Delsarte–Yudin bounds for 8 particles on the sphere S² with the flat-topped repulsion exp(−r⁴)

N = 8 classical particles lie on the unit sphere in ℝ³, and r is the chord between two. The energy E sums exp(−r⁴) over all 28 pairs, and E₀ is its minimum. Particles may coincide.

Bounds are rounded outwards (lower ones down, upper ones up). Gaps and the slack on the trial come from the printed bounds.

Write exp(−r⁴) as f(t), with t = x·y = 1 − r²/2. The zonal polynomials of S² are P₁ = t, P₂ = (3t² − 1)/2, P₃ = (5t³ − 3t)/2, P₄ = (35t⁴ − 30t² + 3)/8, P₅ = (63t⁵ − 70t³ + 15t)/8, … By the addition theorem, each structure factor S_k = 1 + (1/4) Σ_pairs P_k(t) is a sum of squares. For h = Σ c_k P_k,
E = 32 c₀ − 4 h(1) + Σ_pairs (f − h) + 4 Σ_(k≥1) c_k S_k,
so E₀ ≥ 32 c₀ − 4 h(1) if h ≤ f and c₁, c₂, … ≥ 0. Numerically f = 0.222 + 0.477 P₁ + 0.378 P₂ + 0.106 P₃ − 0.0748 P₄ − 0.0915 P₅ − 0.0347 P₆ + … The negative P₄ term rules out h = f.

Linear programs find h, and interval arithmetic proves h ≤ f. The dual optimum (uncertified) gives a particle w partners at each contact point t, and its first negative S_k shows the least degree worth trying next.
degree | t (w) with w ≥ 0.01 | f(t) | lower bound | next S_k ≤ −0.002 (k ≤ 30) | seconds
1 | −0.143 (7) | 0.005 | 0.15 | S₂ = −2.3 | 0.05
2 | −1 (1.6), 0.111 (5.4) | 1×10⁻⁷, 0.042 | 0.915 | S₃ = −1.5 | 0.06
3 | −0.793 (2.3), 0.15 (4.6), 1 (0.13) | 3×10⁻⁶, 0.056, 1 | 1.520 | S₆ = −0.55 | 0.05
6 | −1 (0.2), −0.752 (2.2), 0.162 (4.5), 1 (0.11) | 1×10⁻⁷, 5×10⁻⁶, 0.06, 1 | 1.534 | S₇ = −0.24 | 0.06
8 | −0.888 (0.95), −0.689 (1.4), 0.16 (4.5), 1 (0.12) | 6×10⁻⁷, 1×10⁻⁵, 0.059, 1 | 1.541 | S₂₀ = −0.19 | 0.06
20 | −0.897 (0.76), −0.812 (0.31), −0.683 (1.3), 0.16 (4.5), 1 (0.12) | 6×10⁻⁷, 2×10⁻⁶, 1×10⁻⁵, 0.059, 1 | 1.541 | – | 0.09

The best of 300 descents has, numerically, the point group D4d and the same distances around every particle. Its pairs lie at t = −0.796 (×8), −0.394 (×4), 0.190 (×8), 0.303 (×8), where f = 2.499×10⁻⁶, 0.0004190, 0.07258, 0.1431 (at the unrounded t). Its S_k start 0, 0.017, 0, 1.0, 2.8, 0.58. Its verified energy gives 1.541 ≤ E₀ ≤ 1.727. Relative to the upper bound, the gap is 91% at degree 1, 47% at 2, 12% at 3, 11% at 6, 11% at 8 and 11% at 20.

A short certificate is exactly
h = 0.1719 + 0.389 P₁ + 0.322 P₂ + 0.117 P₃,
with h ≤ f proved on 11 subintervals. It has h(1) = 0.9999 against f(1) = 1, so E₀ ≥ 1.501. Its slack on the trial is 0.226. From unrounded values, S₂ supplies 9.6% of that. The table shares out the rest, assigning the trial's pairs to the nearest local minimum of f − h.
t | P₁, P₂, P₃ | f | h | pairs | share of slack
−0.795 | −0.795, 0.448, −0.064 | 3×10⁻⁶ | −0.0005 | 12 | 31.2%
0.15 | 0.15, −0.466, −0.217 | 0.0556 | 0.0548 | 16 | 59.2%
1 | 1, 1, 1 | 1.0000 | 0.9999 | 0 | 0%

The same h gives E₀ ≥ 0.08595N² − 0.49995N for every N.
N | lower | trial's sites × occupancy | upper
6 | 0.094 | 6×1 | 0.220
7 | 0.711 | 7×1 | 0.924
8 | 1.501 | 8×1 | 1.727
9 | 2.462 | 9×1 | 2.939
10 | 3.595 | 2×2 + 6×1 | 4.329